H₄³⁺ as a butterfly: a two-sided bound from Temple's inequality, with the next level bounded by Sturmians

An electron moves around these fixed nuclei, with positions (x, y, z) in bohr:
  1: charge 1 at (0, 1.4, −0.63)
  2: charge 1 at (0, −1.4, −0.63)
  3: charge 1 at (2.1, 0, 0.63)
  4: charge 1 at (−2.1, 0, 0.63)
E is the ground-state energy. In atomic units, without the constant repulsion between the nuclei, H = −∇²/2 + V, where V is the sum over the nuclei of −(charge)/(distance from the nucleus). Write Δ for ∇².
A variational calculation with many Gaussians gives E ≈ −1.7525 (computed). It guides the search, but the proof does not rely on it. The task is to bound E from both sides, without a basis set. Proved bounds are rounded outwards at each step, and the window comes from the printed bounds.

Let E₁ be the next level among states that are even in x and y, as the lowest one is. On these states (H − E)(H − E₁) ≥ 0, as no level lies between. For a trial state with mean ⟨H⟩ < E₁ and variance σ² = ⟨H²⟩ − ⟨H⟩², that gives
  ⟨H⟩ − σ²/(E₁ − ⟨H⟩) ≤ E ≤ ⟨H⟩ (Temple's inequality).
E₁ may be replaced by a proved lower bound that is still above ⟨H⟩, but not by a variational estimate, which is too high. So first bound E₁ from below.

Let T = (k² − ∇²)/2. By the Birman–Schwinger principle, H has as many levels below −k²/2 as −kT⁻¹V has eigenvalues above k. For one nucleus of charge Z, that operator's eigenvalues are Z/n, and its eigenfunctions are the Sturmians of shell n, which are hydrogen-like orbitals that all have the exponent k. Keep the shells n ≤ N on each nucleus, and raise its other eigenvalues to Z/(N + 1). In the inner product ⟨f|T|g⟩, that gives
  −kT⁻¹V ≤ C + F,
where the number C is the sum of Z/(N + 1) over the nuclei, and F is the sum of Z(1/n − 1/(N + 1)) times the projection on each shell that is kept. F has finite rank, so its eigenvalues are those of a small matrix of the Sturmians' overlaps. These are polynomials times exponentials, such as (1 + kR) exp(−kR) for two 1s Sturmians a distance R apart. If C plus F's second largest eigenvalue on these states is at most k, then E₁ ≥ −k²/2. Each step tries one more shell on each group of nuclei, up to N = 3, and keeps the best if it gains enough. Here are the smallest such k, rounded up, as shells are added, where N is listed for the groups of nuclei {1, 2} and {3, 4}:
  N | size of the matrix | C | k | F's two largest eigenvalues | −k²/2, rounded down
  1, 1 | 2 | 2.000 | 2.5 | 0.509, 0.495 | −3.13
  2, 1 | 5 | 1.667 | 2.18 | 0.681, 0.503 | −2.38 (kept)
  1, 2 | 5 | 1.667 | 2.18 | 0.669, 0.512 | −2.38
  3, 1 | 11 | 1.500 | 2.04 | 0.787, 0.532 | −2.09
  2, 2 | 8 | 1.333 | 1.99 | 0.728, 0.648 | −1.99 (kept)
  3, 2 | 14 | 1.167 | 1.85 | 0.866, 0.680 | −1.72 (kept)
  2, 3 | 14 | 1.167 | 1.87 | 0.830, 0.702 | −1.75
  3, 3 | 20 | 1.000 | 1.75 | 0.997, 0.742 | −1.54 (kept)
At k = 1.75, the condition was verified in interval arithmetic, which proves E₁ ≥ −1.54.

Terms that are alike share a coefficient, and are written as sums:
  Σ is over all the nuclei
  Σ_A is over nuclei 1 and 2
  Σ_B is over nuclei 3 and 4
  Σ_K is over the pair (1, 2), 2.8 apart
  Σ_L is over the pairs (1, 3), (1, 4), (2, 3) and (2, 4), 2.8 apart
  Σ_T is over the triples (1, 2, 3) and (1, 2, 4)
Inside a sum, a, b and d are the electron's distances from the first, second and third nucleus. So |∇a| = 1 and Δa = 2/a, and c = ∇a·∇b is the cosine of the angle between the directions to the two nuclei. Also r² = x² + y² + z².

Now take ψ = P, with P a combination of Slater-like functions, so that Hψ = VP − ΔP/2. The variance is the mean square of Hψ/ψ − ⟨H⟩, the deviation of the local energy. The tables of regions show where that is large, but do not steer the search. Each round scans a fixed list of functions, with exponents and constants sized from the variational calculation, skipping any that are nearly combinations of those in use. Of the candidates that do not raise ⟨H⟩ too far, it keeps the one that gives the least σ². The others shown are sampled afterwards, favouring a low σ² or ⟨H⟩ but leaving out near-ties with the one kept. These rounds are only computed, and the last state is then treated rigorously.

Using the computed E, draw an exponent at random near 0.9√(−2E), and round it. Start with equal orbitals on all the nuclei, P = Σ(exp(−1.6a)).
Then ⟨H⟩ ≈ −1.577 and σ² ≈ 0.73. Temple's correction is about 0.73/0.037 ≈ 20.

Round 1. The variance comes from these regions:
  region | probability | share of σ² | mean deviation there
  within 1 of nucleus 1 or 2 | 28% | 40% | 0.3
  within 1 of nucleus 3 or 4 | 27% | 45% | 0.4
  in between | 41% | 14% | −0.4
  over 2 from every nucleus | 4% | 1% | −0.29
Some of the candidates have these Laplacians:
  f = x² exp(−3√(2 + r²)), Δf = (2 + 9r²x²/(2 + r²) + 3r²x²/((2 + r²)√(2 + r²)) − 21x²/√(2 + r²)) exp(−3√(2 + r²)).
  f = Σ_L((a + b) exp(−0.8a − 0.8b)), Δf = Σ_L((2/a − 1.6(a + b)/a + 2/b − 1.6(a + b)/b − 3.2(1 + c) + 1.28(1 + c)(a + b)) exp(−0.8a − 0.8b)).
With the coefficients that minimize σ² for each of the 90 candidates, the results include:
  function | its coefficient | ⟨H⟩ | σ²
  x² exp(−3√(2 + r²)) | 45 | −1.6185 | 0.535
  Σ_L((a + b) exp(−0.8a − 0.8b)) | 1.2 | −1.7212 | 0.0268
  Σ_T(exp(−0.54a − 0.54b − 0.54d)) | 12 | −1.7458 | 0.0128
  Σ_K(exp(−1.6b)/(5 + a) + exp(−1.6a)/(5 + b)) | 4.2 | −1.6022 | 0.709
  Σ_T((a + b + d) exp(−0.54a − 0.54b − 0.54d)) | 1.6 | −1.7397 | 0.0170
Keep Σ_T(exp(−0.54a − 0.54b − 0.54d)). Rounded, P = Σ(exp(−1.6a)) + 12 Σ_T(exp(−0.54a − 0.54b − 0.54d)).
Then ⟨H⟩ ≈ −1.746 and σ² ≈ 0.013. Temple's correction is about 0.013/0.21 ≈ 0.062.

Round 2. The variance comes from these regions:
  region | probability | share of σ² | mean deviation there
  within 1 of nucleus 1 or 2 | 23% | 27% | −0.08
  within 1 of nucleus 3 or 4 | 12% | 31% | 0.04
  in between | 60% | 41% | 0.02
  over 2 from every nucleus | 5% | 1% | −0.02
Some of the candidates have these Laplacians:
  f = Σ_K(b² exp(−1.6a) + a² exp(−1.6b)), Δf = Σ_K((6 − 3.2b²/a + 2.56b² − 6.4bc) exp(−1.6a) + (6 − 3.2a²/b + 2.56a² − 6.4ac) exp(−1.6b)).
  f = Σ_B(exp(−4a)), Δf = Σ_B((16 − 8/a) exp(−4a)).
  f = Σ_L(exp(−1.28a − 0.32b)), Δf = Σ_L((−2.56/a − 0.64/b + 0.1024(17 + 8c)) exp(−1.28a − 0.32b)).
  f = Σ_K(ab exp(−1.5a − 1.5b)), Δf = Σ_K((2a/b + 2b/a − 6a − 6b + 2c + 4.5ab − 3ac − 3bc + 4.5abc) exp(−1.5a − 1.5b)).
  f = Σ_A(a exp(−4a)), Δf = Σ_A((2/a − 16 + 16a) exp(−4a)).
  f = Σ_K(b exp(−1.6a) + a exp(−1.6b)), Δf = Σ_K((2/b − 3.2b/a + 2.56b − 3.2c) exp(−1.6a) + (2/a − 3.2a/b + 2.56a − 3.2c) exp(−1.6b)).
  f = Σ_L(b exp(−1.6a)), Δf = Σ_L((2/b − 3.2b/a + 2.56b − 3.2c) exp(−1.6a)).
With the coefficients that minimize σ² for each of the 89 candidates, the results include:
  function | its coefficient | ⟨H⟩ | σ²
  Σ_K(b² exp(−1.6a) + a² exp(−1.6b)) | 0.063 | −1.7496 | 0.00757
  Σ_B(exp(−4a)) | −0.13 | −1.7473 | 0.00803
  Σ_L(exp(−1.28a − 0.32b)) | 1.4 | −1.7490 | 0.00556
  Σ_K(ab exp(−1.5a − 1.5b)) | −5.0 | −1.7461 | 0.0113
  Σ_A(a exp(−4a)) | 0.12 | −1.7461 | 0.0125
  Σ_K(b exp(−1.6a) + a exp(−1.6b)) | 0.26 | −1.7495 | 0.00678
  Σ_L(b exp(−1.6a)) | 0.12 | −1.7485 | 0.00770
Keep Σ_L(exp(−1.28a − 0.32b)). Rounded, P = Σ(exp(−1.6a)) + 15 Σ_T(exp(−0.54a − 0.54b − 0.54d)) + 1.4 Σ_L(exp(−1.28a − 0.32b)).
Then ⟨H⟩ ≈ −1.749 and σ² ≈ 0.0056. Temple's correction is about 0.0056/0.21 ≈ 0.027.

Round 3. The variance comes from these regions:
  region | probability | share of σ² | mean deviation there
  within 1 of nucleus 1 or 2 | 27% | 31% | within ±0.005
  within 1 of nucleus 3 or 4 | 9% | 15% | −0.07
  in between | 59% | 52% | 0.01
  over 2 from every nucleus | 5% | 2% | −0.019
Some of the candidates have these Laplacians:
  f = Σ_B(a exp(−1.6a)), Δf = Σ_B((2/a − 6.4 + 2.56a) exp(−1.6a)).
  f = Σ_K((a − b)² exp(−0.8a − 0.8b)), Δf = Σ_K((4(a − b)/a − 1.6(a − b)²/a − 4(a − b)/b − 1.6(a − b)²/b + 4(1 − c) + 1.28(1 + c)(a − b)²) exp(−0.8a − 0.8b)).
  f = Σ_L(exp(−0.32a − 1.28b)), Δf = Σ_L((−0.64/a − 2.56/b + 0.1024(17 + 8c)) exp(−0.32a − 1.28b)).
With the coefficients that minimize σ² for each of the 88 candidates, the results include:
  function | its coefficient | ⟨H⟩ | σ²
  Σ_L((a + b) exp(−0.8a − 0.8b)) | 0.46 | −1.7512 | 0.00259
  Σ_B(a exp(−1.6a)) | 0.20 | −1.7502 | 0.00471
  Σ_K((a − b)² exp(−0.8a − 0.8b)) | 0.39 | −1.7492 | 0.00545
  Σ_L(exp(−0.32a − 1.28b)) | 6.3 | −1.7511 | 0.00294
Keep Σ_L((a + b) exp(−0.8a − 0.8b)). Rounded, P = Σ(exp(−1.6a)) + 10 Σ_T(exp(−0.54a − 0.54b − 0.54d)) + Σ_L(exp(−1.28a − 0.32b)) + 0.46 Σ_L((a + b) exp(−0.8a − 0.8b)).
Then ⟨H⟩ ≈ −1.751 and σ² ≈ 0.0027. Temple's correction is about 0.0027/0.21 ≈ 0.013.

Round 4. The variance comes from these regions:
  region | probability | share of σ² | mean deviation there
  within 1 of nucleus 1 or 2 | 25% | 29% | −0.03
  within 1 of nucleus 3 or 4 | 10% | 18% | −0.04
  in between | 59% | 32% | 0.014
  over 2 from every nucleus | 6% | 21% | 0.07
Some of the candidates have these Laplacians:
  f = Σ_K(exp(−2a − 2b)), Δf = Σ_K((−4/a − 4/b + 8 + 8c) exp(−2a − 2b)).
  f = Σ_L(ab exp(−0.8a − 0.8b)), Δf = Σ_L((2a/b + 2b/a − 1.6a(2 + c) − 1.6b(2 + c) + 2c + 1.28ab(1 + c)) exp(−0.8a − 0.8b)).
  f = z exp(−3√(5 + r²)), Δf = (9r²z/(5 + r²) + 3r²z/((5 + r²)√(5 + r²)) − 15z/√(5 + r²)) exp(−3√(5 + r²)).
  f = exp(−1.6√(2 + r²)), Δf = (2.56r²/(2 + r²) + 1.6r²/((2 + r²)√(2 + r²)) − 4.8/√(2 + r²)) exp(−1.6√(2 + r²)).
With the coefficients that minimize σ² for each of the 87 candidates, the results include:
  function | its coefficient | ⟨H⟩ | σ²
  Σ_K(exp(−2a − 2b)) | −17 | −1.75139 | 0.00229
  Σ_T(abd exp(−0.54a − 0.54b − 0.54d)) | −0.18 | −1.75162 | 0.00154
  x² exp(−3√(2 + r²)) | −3.6 | −1.75120 | 0.00253
  Σ_L(ab exp(−0.8a − 0.8b)) | −0.56 | −1.75169 | 0.00124
  z exp(−3√(5 + r²)) | 50 | −1.75135 | 0.00247
  exp(−1.6√(2 + r²)) | no gain (meaning under about 1%)
Keep Σ_L(ab exp(−0.8a − 0.8b)). Rounded, P = Σ(exp(−1.6a)) + 11 Σ_T(exp(−0.54a − 0.54b − 0.54d)) + 1.4 Σ_L(exp(−1.28a − 0.32b)) + 1.5 Σ_L((a + b) exp(−0.8a − 0.8b)) − 0.56 Σ_L(ab exp(−0.8a − 0.8b)).
Then ⟨H⟩ ≈ −1.7517 and σ² ≈ 0.0013. Temple's correction is about 0.0013/0.21 ≈ 0.0062.

Round 5. The variance comes from these regions:
  region | probability | share of σ² | mean deviation there
  within 1 of nucleus 1 or 2 | 25% | 30% | −0.015
  within 1 of nucleus 3 or 4 | 10% | 7% | −0.001
  in between | 59% | 53% | 0.007
  over 2 from every nucleus | 6% | 10% | −0.008
Some of the candidates have these Laplacians:
  f = x² exp(−1.6√(5 + r²))/(5 + r²), Δf = (2/(5 + r²) − 11.2x²/((5 + r²)√(5 + r²)) − 14x²/(5 + r²)² + 2.56r²x²/(5 + r²)² + 8r²x²/((5 + r²)²√(5 + r²)) + 8r²x²/(5 + r²)³) exp(−1.6√(5 + r²)).
  f = z² exp(−1.6√(5 + r²))/(5 + r²), Δf = (2/(5 + r²) − 11.2z²/((5 + r²)√(5 + r²)) − 14z²/(5 + r²)² + 2.56r²z²/(5 + r²)² + 8r²z²/((5 + r²)²√(5 + r²)) + 8r²z²/(5 + r²)³) exp(−1.6√(5 + r²)).
  f = z exp(−3√(2 + r²)), Δf = (9r²z/(2 + r²) + 3r²z/((2 + r²)√(2 + r²)) − 15z/√(2 + r²)) exp(−3√(2 + r²)).
  f = Σ_L(exp(−1.6a)/(1 + b)), Δf = Σ_L((−3.2/(a(1 + b)) + 2.56/(1 + b) − 2/(b(1 + b)²) + 3.2c/(1 + b)² + 2/(1 + b)³) exp(−1.6a)).
With the coefficients that minimize σ² for each of the 85 candidates, the results include:
  function | its coefficient | ⟨H⟩ | σ²
  x² exp(−1.6√(5 + r²))/(5 + r²) | −24 | −1.75210 | 7.61×10⁻⁴
  z² exp(−1.6√(5 + r²))/(5 + r²) | 15 | −1.75195 | 9.48×10⁻⁴
  z exp(−3√(2 + r²)) | 3.6 | −1.75172 | 0.00120
  Σ_L(exp(−1.6a)/(1 + b)) | −1.2 | −1.75191 | 9.68×10⁻⁴
Keep x² exp(−1.6√(5 + r²))/(5 + r²). Rounded, P = Σ(exp(−1.6a)) + 11 Σ_T(exp(−0.54a − 0.54b − 0.54d)) + 1.6 Σ_L(exp(−1.28a − 0.32b)) + 1.9 Σ_L((a + b) exp(−0.8a − 0.8b)) − 0.7 Σ_L(ab exp(−0.8a − 0.8b)) − 24x² exp(−1.6√(5 + r²))/(5 + r²).
Then ⟨H⟩ ≈ −1.7521 and σ² ≈ 7.8×10⁻⁴. Temple's correction is about 7.8×10⁻⁴/0.21 ≈ 0.0037.

Round 6. The variance comes from these regions:
  region | probability | share of σ² | mean deviation there
  within 1 of nucleus 1 or 2 | 26% | 30% | −0.003
  within 1 of nucleus 3 or 4 | 10% | 13% | −0.006
  in between | 58% | 46% | 0.003
  over 2 from every nucleus | 6% | 11% | −0.007
Some of the candidates have these Laplacians:
  f = Σ_L(exp(−1.6a − 0.8b)), Δf = Σ_L((−3.2/a − 1.6/b + 3.2 + 2.56c) exp(−1.6a − 0.8b)).
  f = Σ_L((b − a) exp(−1.6b)), Δf = Σ_L((−2/a + 2/b − 6.4 + 3.2a/b − 2.56a + 2.56b + 3.2c) exp(−1.6b)).
  f = Σ_B(a² exp(−3a)), Δf = Σ_B((6 − 18a + 9a²) exp(−3a)).
  f = x² exp(−3√(5 + r²)), Δf = (2 + 9r²x²/(5 + r²) + 3r²x²/((5 + r²)√(5 + r²)) − 21x²/√(5 + r²)) exp(−3√(5 + r²)).
  f = r² exp(−1.6√(5 + r²)), Δf = (6 + 2.56r⁴/(5 + r²) + 1.6r⁴/((5 + r²)√(5 + r²)) − 11.2r²/√(5 + r²)) exp(−1.6√(5 + r²)).
With the coefficients that minimize σ² for each of the 84 candidates, the results include:
  function | its coefficient | ⟨H⟩ | σ²
  Σ_L(exp(−1.6a − 0.8b)) | −1.5 | −1.75212 | 6.52×10⁻⁴
  Σ_L((b − a) exp(−1.6b)) | 0.020 | −1.75213 | 7.27×10⁻⁴
  Σ_B(a² exp(−3a)) | no gain
  z² exp(−1.6√(5 + r²))/(5 + r²) | 12 | −1.75223 | 6.09×10⁻⁴
  x² exp(−3√(5 + r²)) | 210 | −1.75221 | 5.78×10⁻⁴
  r² exp(−1.6√(5 + r²)) | 1.2 | −1.75216 | 7.00×10⁻⁴
Keep x² exp(−3√(5 + r²)). Rounded, P = Σ(exp(−1.6a)) + 10 Σ_T(exp(−0.54a − 0.54b − 0.54d)) + 1.6 Σ_L(exp(−1.28a − 0.32b)) + 2 Σ_L((a + b) exp(−0.8a − 0.8b)) − 0.68 Σ_L(ab exp(−0.8a − 0.8b)) − 60x² exp(−1.6√(5 + r²))/(5 + r²) + 200x² exp(−3√(5 + r²)).
Then ⟨H⟩ ≈ −1.7522 and σ² ≈ 5.9×10⁻⁴. Temple's correction is about 5.9×10⁻⁴/0.21 ≈ 0.0028.
One more round still finds a gain, but only six rounds were planned, so stop here.

For the last state kept, integration with interval arithmetic on boxes, with separate bounds at the nuclei and far away, gives −1.75241 ≤ ⟨H⟩ ≤ −1.75200 and σ² ≤ 6.00×10⁻⁴. Temple's correction is at most 6.00×10⁻⁴/0.212 ≤ 0.00284, which proves −1.75525 ≤ E ≤ −1.75200, a window of 0.0033.